Delsarte–Yudin bounds for 15 particles on the sphere S² with the flat-topped repulsion exp(−(r/1.5)⁸)

N = 15 classical particles lie on the unit sphere in ℝ³, and r is the chord between two. The energy E sums exp(−(r/1.5)⁸) over all 105 pairs, and E₀ is its minimum. Particles may coincide.

Bounds are rounded outwards (lower ones down, upper ones up). Gaps and the slack on the trial come from the printed bounds, and shares of the slack are rounded so that they add up.

Write exp(−(r/1.5)⁸) as f(t), with t = x·y = 1 − r²/2. The zonal polynomials of S² are P₁ = t, P₂ = (3t² − 1)/2, P₃ = (5t³ − 3t)/2, P₄ = (35t⁴ − 30t² + 3)/8, P₅ = (63t⁵ − 70t³ + 15t)/8, … By the addition theorem, each structure factor S_k = 1 + (2/15) Σ_pairs P_k(t) is a sum of squares. For h = Σ c_k P_k,
E = 112.5 c₀ − 7.5 h(1) + Σ_pairs (f − h) + 7.5 Σ_(k≥1) c_k S_k,
so E₀ ≥ 112.5 c₀ − 7.5 h(1) if h ≤ f and c₁, c₂, … ≥ 0. Numerically f = 0.510 + 0.688 P₁ − 0.0211 P₂ − 0.262 P₃ + 0.0204 P₄ + 0.0960 P₅ − 0.0145 P₆ + … The negative P₂ term rules out h = f.

Linear programs find h, and interval arithmetic proves h ≤ f. The dual optimum (uncertified) gives a particle w partners at each contact point t, and its first negative S_k shows the least degree worth trying next.
degree | t (w) with w ≥ 0.01 | f(t) | lower bound | next S_k ≤ −0.002 (k ≤ 30) | seconds
1 | −0.391 (10.8), 1 (3.2) | 0.097, 1 | 31.935 | – | 0.02

The best of 300 descents puts the particles on 4 sites, to within r = 0.02: 3 sites holding 4 and 1 site holding 3. Pairs of sites lie at t = −0.360 (×3), −0.305 (×3). Its S_k start 0.029, 0.12, 8.4, 3.9, 0.14, 6.0. Its verified energy gives 31.935 ≤ E₀ ≤ 32.543. Random positions average 53.53, so the correlation energy (the amount that the upper bound saves) is 20.99. Relative to the correlation energy, the gap is 2.9% at degree 1.

A short certificate is exactly
h = 0.3503 + 0.649 P₁,
with h ≤ f proved on 9 subintervals. It has h(1) = 0.9993 against f(1) = 1, so E₀ ≥ 31.914. Its slack on the trial is 0.629. From unrounded values, S₁ supplies 22.8% of that. The table shares out the rest, assigning the trial's pairs to the nearest local minimum of f − h.
t | P₁ | f | h | pairs | share of slack
−0.391 | −0.391 | 0.0966 | 0.0965 | 84 | 74.9%
1 | 1 | 1.0000 | 0.9993 | 21 | 2.3%

The same h gives E₀ ≥ 0.17515N² − 0.49965N for every N.
N | lower | trial's sites × occupancy | upper
13 | 23.104 | 1×4 + 3×3 | 23.655
14 | 27.334 | 2×4 + 2×3 | 27.990
15 | 31.914 | 3×4 + 1×3 | 32.543
16 | 36.844 | 4×4 | 37.347
17 | 42.124 | 1×5 + 3×4 | 42.908

Must particles come close? If all pairs have r ≥ r₀, h ≤ f is only needed there, and degree 30 gives E ≥ 31.954 for r₀ = 0.05, E ≥ 32.238 for r₀ = 0.1 and E ≥ 33.56 for r₀ = 0.2. The last exceeds the upper bound, so every ground state has a pair with r < 0.2.